TE gap above band 1 of a hexagonal photonic crystal of round holes, with plane group p6mm

Light in the plane of an infinite crystal obeys −∇·(∇H/ε) = (2πν)² H, for the field perpendicular to the plane, where ν is 1 over the vacuum wavelength. The cell is spanned by two unit vectors 120° apart. With centres in fractional coordinates, ε = 1 in a disc of radius 0.47 centred at (0, 0); and ε = 16 elsewhere. Bound max ν₁(k) and min ν₂(k) over the Brillouin zone.

Bounds, including that on |k|, are rounded outwards (lower ones down, upper ones up). So are the percentages that bound gap/midgap, which come from the printed bounds on ν.

Wave vectors are listed in the reciprocal basis, so exp(2πi G·r) is periodic for integers G = (h, j), and |G|² = (4/3)[h² + hj + j²]. The discs fill f = π×0.47²/(√3/2) ≈ 0.80134 of the cell. So 1/ε has mean 0.8138 and Fourier coefficients (15/16) × f F S, where F = 2J₁(x)/x at x = 2π|G| × radius, and S is the mean of exp(−2πi G·r) over the centres. These are the first few, with each entry calculated from unrounded values:

G | G² | x | F | S | coefficient
(1, 0) | 4/3 | 3.41 | 0.103 | 1 | 0.0771
(1, 1) | 4 | 5.91 | −0.100 | 1 | −0.0748
(2, 0) | 16/3 | 6.82 | −0.017 | 1 | −0.0130
(2, 1) | 28/3 | 9.02 | 0.054 | 1 | 0.0404
(3, 0) | 12 | 10.23 | −0.003 | 1 | −0.0021
(2, 2) | 16 | 11.81 | −0.039 | 1 | −0.0295
(3, 1) | 52/3 | 12.29 | −0.032 | 1 | −0.0238

Write [g] for a function's matrix in the kept plane waves. Ritz's method, with [1/ε], gives upper bounds. By Cauchy–Schwarz, multiplication by a positive g is at least the operator that is [1/g]⁻¹ on those waves and 0 on the rest. Apply that to g = 1/ε − 1/c, with a constant c > 16. The omitted waves then decouple and see ε = c. So replacing [1/ε] by 1/c + [1/g]⁻¹ gives lower bounds, so long as each omitted wave has |k + G|² ≥ cν².

For example, at k = (1/2, 0) keep the two waves with |k + G|² = 1/3, the next having 1. The better standing wave puts 0.8013 − 0.0823 of its squared gradient in the discs, so its Ritz value is ν² ≈ (1/3)×(0.7190/1 + 0.2810/16), and ν₁ ≤ 0.496. For ν = 0.197, c ≈ 25.77, and the replacement's smaller eigenvalue is 1/c + 1/(0.7190×1.0404 + 0.2810×42.203) ≈ 0.1181, at least ν²/|k|² ≈ 0.1164. So ν₁ ≥ 0.197 there.

Symmetry and time reversal leave 1/12 of the zone, a triangle with corners Γ = (0, 0), M = (1/2, 0) and K = (1/3, 1/3). There |k| ≤ 0.667, so c = (least omitted |G| − 0.667)²/0.72², rounded down, serves up to ν = 0.72. The usual inverse rule, [ε]⁻¹, is the limit c → ∞, which has no such guarantee. Where a coarse search puts the edges:

waves | next G² | c | ν₁ at K | ν₂ at M | ν₂ by the inverse rule | time
19 | 28/3 | 11 | ≤ 0.535, no lower bound | ≤ 0.542, no lower bound | 0.489 | 2 ms
61 | 76/3 | 36.7 | [0.284, 0.482] | [0.489, 0.537] | 0.500 | 6 ms
199 | 76 | 125 | [0.299, 0.400] | [0.502, 0.527] | 0.503 | 35 ms
595 | 676/3 | 396 | [0.301, 0.336] | [0.505, 0.520] | 0.506 | 0.4 s

With 595 waves, the symmetry points and corners have:

k | vacuum ν² | ν₁ | ν₂
Γ | 0, 4/3 (×6) | [0.000, 0.001] | [0.678, 0.738]
M | 1/3 (×2) | [0.276, 0.308] | [0.505, 0.520]
K | 4/9 (×3) | [0.301, 0.336] | [0.540, 0.560]

The quadratic form is convex in k. So on a triangle, the top Ritz value in the centre's lowest state is greatest at a corner, and bounds ν₁ from above. Five triangles give ν₁ ≤ 0.391:

corners | its ν there
Γ, (1/4, 0), (1/6, 1/6) | 0.128, 0.202, 0.238
(1/6, 1/6), (1/3, 1/12), (1/4, 1/4) | 0.231, 0.283, 0.314
(1/4, 0), M, (1/6, 1/6) | 0.209, 0.378, 0.242
(1/4, 1/4), (1/3, 1/12), K | 0.307, 0.306, 0.381
(1/3, 1/12), M, K | 0.305, 0.334, 0.391

For ν₂, take the lower-bound form, replace it by its tangent in k at the centre, and add a large penalty, of rank one, on its own lowest state there. The least eigenvalue is then at most ν₂², and concave in k, so it's least at a corner. Five triangles give ν₂ ≥ 0.470:

corners | its ν there
Γ, (1/4, 0), (1/6, 1/6) | 0.673, 0.589, 0.573
(1/6, 1/6), M, K | 0.547, 0.470, 0.485
(1/4, 0), (1/3, 1/12), (1/6, 1/6) | 0.592, 0.526, 0.586
(1/4, 0), (3/8, 0), (1/3, 1/12) | 0.588, 0.532, 0.532
(3/8, 0), M, (1/3, 1/12) | 0.531, 0.486, 0.532

Now bisect the worst cell repeatedly, each half keeping its parent's bound if that is better.

triangles | max ν₁ ≤ | min ν₂ ≥ | gap/midgap ≥ | time
1 + 1 | 0.452 | 0.407 | not proved | 0.3 s
5 + 5 | 0.391 | 0.470 | 18.3% | 1.6 s
20 + 20 | 0.337 | 0.505 | 39.9% | 6.6 s

So 0.337 < ν < 0.505 has no TE mode. Conversely ν₁ ≥ 0.301 at K and ν₂ ≤ 0.520 at M, which encloses both edges and limits the ratio to 53.4%. Before rounding, the cutoff's uncertainty in those two levels makes up nearly all of the enclosures' combined width. Those two Ritz states hold 66% and 11% of their electric energy where ε = 16.

With 301 waves and other sizes:

radius | max ν₁ | min ν₂
0.395 | [0.210, 0.220] | [0.360, 0.388]
0.445 | [0.254, 0.276] | [0.457, 0.486]
0.495 | [0.415, 0.542] | [0.535, 0.550]